Testing second-order perturbation theory for a linear rotor in an axial field

(a) A linear rotor has H = L² + V with V = −3 cos θ + 4 cos²θ, in units of its rotational constant. E₀ is its lowest energy with L_z = 1. Let C be the energy through second order in P = V. First order is too high and the second-order term is negative, which suggests E₀ ≥ C. Prove or refute this.
(b) As in (a), with V = −4 cos θ + 4 cos²θ.

Bounds are rounded outwards (lower ones down, upper ones up), and in the proof C is rounded towards E₀. Gaps and percentages come from the rounded numbers as printed.

(a) Writing ψ = f(θ) sin θ e^(iϕ) turns H into −∇² + V on f, where ∇²f = f″ + 3f′ cot θ, with weight sin³θ, and V gains the constant 2. With c = cos θ ∈ [−1, 1] and the constant 2 included, V = 4c² − 3c + 2.

Without P = 4c² − 3c the state is φ = 1, at energy 2. Averaging over the normalized measure, ⟨cⁿ⁺²⟩/⟨cⁿ⟩ = (n + 1)/(n + 5) and odd moments vanish, so ⟨c²⟩ = 1/5 and ⟨c⁴⟩ = 3/35. Then the first order is ⟨4c² − 3c⟩ = 4/5. The correction gφ solves −∇²g = −4c² + 3c + 4/5, and matching powers gives g = 3c/4 − 2c²/5. The second order is
  ⟨g(P − 4/5)⟩ = ⟨−8c⁴/5 + 21c³/5 − 193c²/100 − 3c/5⟩ = −24/175 − 193/500 = −1831/3500
so C = 2 + 4/5 − 1831/3500 = 7969/3500 < 2.277.

For real W(θ), integrating ‖f′ + Wf‖² by parts gives H = A†A + U, with A = d/dθ + W and U = V + div W − W², where div W = W′ + 3W cot θ. As A†A ≥ 0, E₀ ≥ inf U, and a number lies under U if the difference can be written with no negative term. With W = (bc + a) sin θ, U = b²c⁴ + 2abc³ + (a² − b² + 5b + 4)c² + (−2ab + 4a − 3)c − a² − b + 2, and inf U is largest near a = 0.559 and b = −0.706. For W = (11/20 − 7c/10) sin θ,
  div W = −7c²/2 + 11c/5 + 7/10 and W² = −49c⁴/100 + 77c³/100 + 3c²/16 − 77c/100 + 121/400
  U = 49c⁴/100 − 77c³/100 + 5c²/16 − 3c/100 + 959/400
  U − 19/8 = (49/100)c²(c − 11/14)² + (1/100)(c − 3/2)² ≥ 0
so E₀ ≥ 19/8 = 2.375. That exceeds C, so the claim is true here.

Upper bound. The mean energy of any trial state is at least E₀. Take f = 1 + c/2, so that f′ = −(1/2) sin θ. Averaging over the normalized measure, ⟨cⁿ⁺²⟩/⟨cⁿ⟩ = (n + 1)/(n + 5) and odd moments vanish, so ⟨c²⟩ = 1/5 and ⟨c⁴⟩ = 3/35. Then
  norm = ⟨c²/4 + c + 1⟩ = 1/20 + 1 = 21/20
  kinetic = ⟨−c²/4 + 1/4⟩ = −1/20 + 1/4 = 1/5
  potential = ⟨c⁴ + 13c³/4 + 3c²/2 − c + 2⟩ = 3/35 + 3/10 + 2 = 167/70
and E₀ ≤ (1/5 + 167/70)/(21/20) = 362/147 < 2.463.

A more flexible state does better. Take f = 1 + c/2 − c²/4, so that f′ = (c/2 − 1/2) sin θ. With ⟨c⁶⟩ = 1/21 as well,
  norm = ⟨c⁴/16 − c³/4 − c²/4 + c + 1⟩ = 3/560 − 1/20 + 1 = 107/112
  kinetic = ⟨−c⁴/4 + c³/2 − c/2 + 1/4⟩ = −3/140 + 1/4 = 8/35
  potential = ⟨c⁶/4 − 19c⁵/16 − c⁴/8 + 17c³/4 + c²/2 − c + 2⟩ = 1/84 − 3/280 + 1/10 + 2 = 353/168
and E₀ ≤ (8/35 + 353/168)/(107/112) = 3914/1605 < 2.439.

So 2.375 ≤ E₀ ≤ 2.439, a gap of 2.1% of the height above the bottom of the well (3.00). Numerically (uncertified) E₀ ≈ 2.4329. On the same scale the lower bound misses it by 1.9%, and the upper bounds 2.463 and 2.439 by 1.0% and 0.20%. C ≈ 2.2769 lies below the numerical E₀ by 5.2% of that scale.

(b) With c = cos θ ∈ [−1, 1] and the constant 2 included, V = 4c² − 4c + 2.

Without P = 4c² − 4c the state is φ = 1, at energy 2. Averaging over the normalized measure, ⟨cⁿ⁺²⟩/⟨cⁿ⟩ = (n + 1)/(n + 5) and odd moments vanish, so ⟨c²⟩ = 1/5 and ⟨c⁴⟩ = 3/35. Then the first order is ⟨4c² − 4c⟩ = 4/5. The correction gφ solves −∇²g = −4c² + 4c + 4/5, and matching powers gives g = c − 2c²/5. The second order is
  ⟨g(P − 4/5)⟩ = ⟨−8c⁴/5 + 28c³/5 − 92c²/25 − 4c/5⟩ = −24/175 − 92/125 = −764/875
so C = 2 + 4/5 − 764/875 = 1686/875 < 1.927.

With W = (bc + a) sin θ, U = b²c⁴ + 2abc³ + (a² − b² + 5b + 4)c² + (−2ab + 4a − 4)c − a² − b + 2, and inf U is largest near a = 0.730 and b = −0.692. For W = (11/15 − 7c/10) sin θ,
  div W = −7c²/2 + 44c/15 + 7/10 and W² = −49c⁴/100 + 77c³/75 − 43c²/900 − 77c/75 + 121/225
  U = 49c⁴/100 − 77c³/75 + 493c²/900 − c/25 + 973/450
  U − 32/15 = (1 − c)[c²(161/300 − 49c/100) + (13/450 − c/90)] ≥ 0
so E₀ ≥ 32/15 > 2.133. That exceeds C, so the claim is true here.

Upper bound. Take f = 1 + 2c/3, so that f′ = −(2/3) sin θ. Averaging over the normalized measure, ⟨cⁿ⁺²⟩/⟨cⁿ⟩ = (n + 1)/(n + 5) and odd moments vanish, so ⟨c²⟩ = 1/5 and ⟨c⁴⟩ = 3/35. Then
  norm = ⟨4c²/9 + 4c/3 + 1⟩ = 4/45 + 1 = 49/45
  kinetic = ⟨−4c²/9 + 4/9⟩ = −4/45 + 4/9 = 16/45
  potential = ⟨16c⁴/9 + 32c³/9 − 4c²/9 − 4c/3 + 2⟩ = 16/105 − 4/45 + 2 = 130/63
and E₀ ≤ (16/45 + 130/63)/(49/45) = 762/343 < 2.222.

So 2.133 ≤ E₀ ≤ 2.222, a gap of 2.8% of the height above the bottom of the well (3.21). Numerically (uncertified) E₀ ≈ 2.2080. On the same scale the lower bound misses it by 2.3%, and the upper by 0.44%. C ≈ 1.9269 lies below the numerical E₀ by 8.8% of that scale.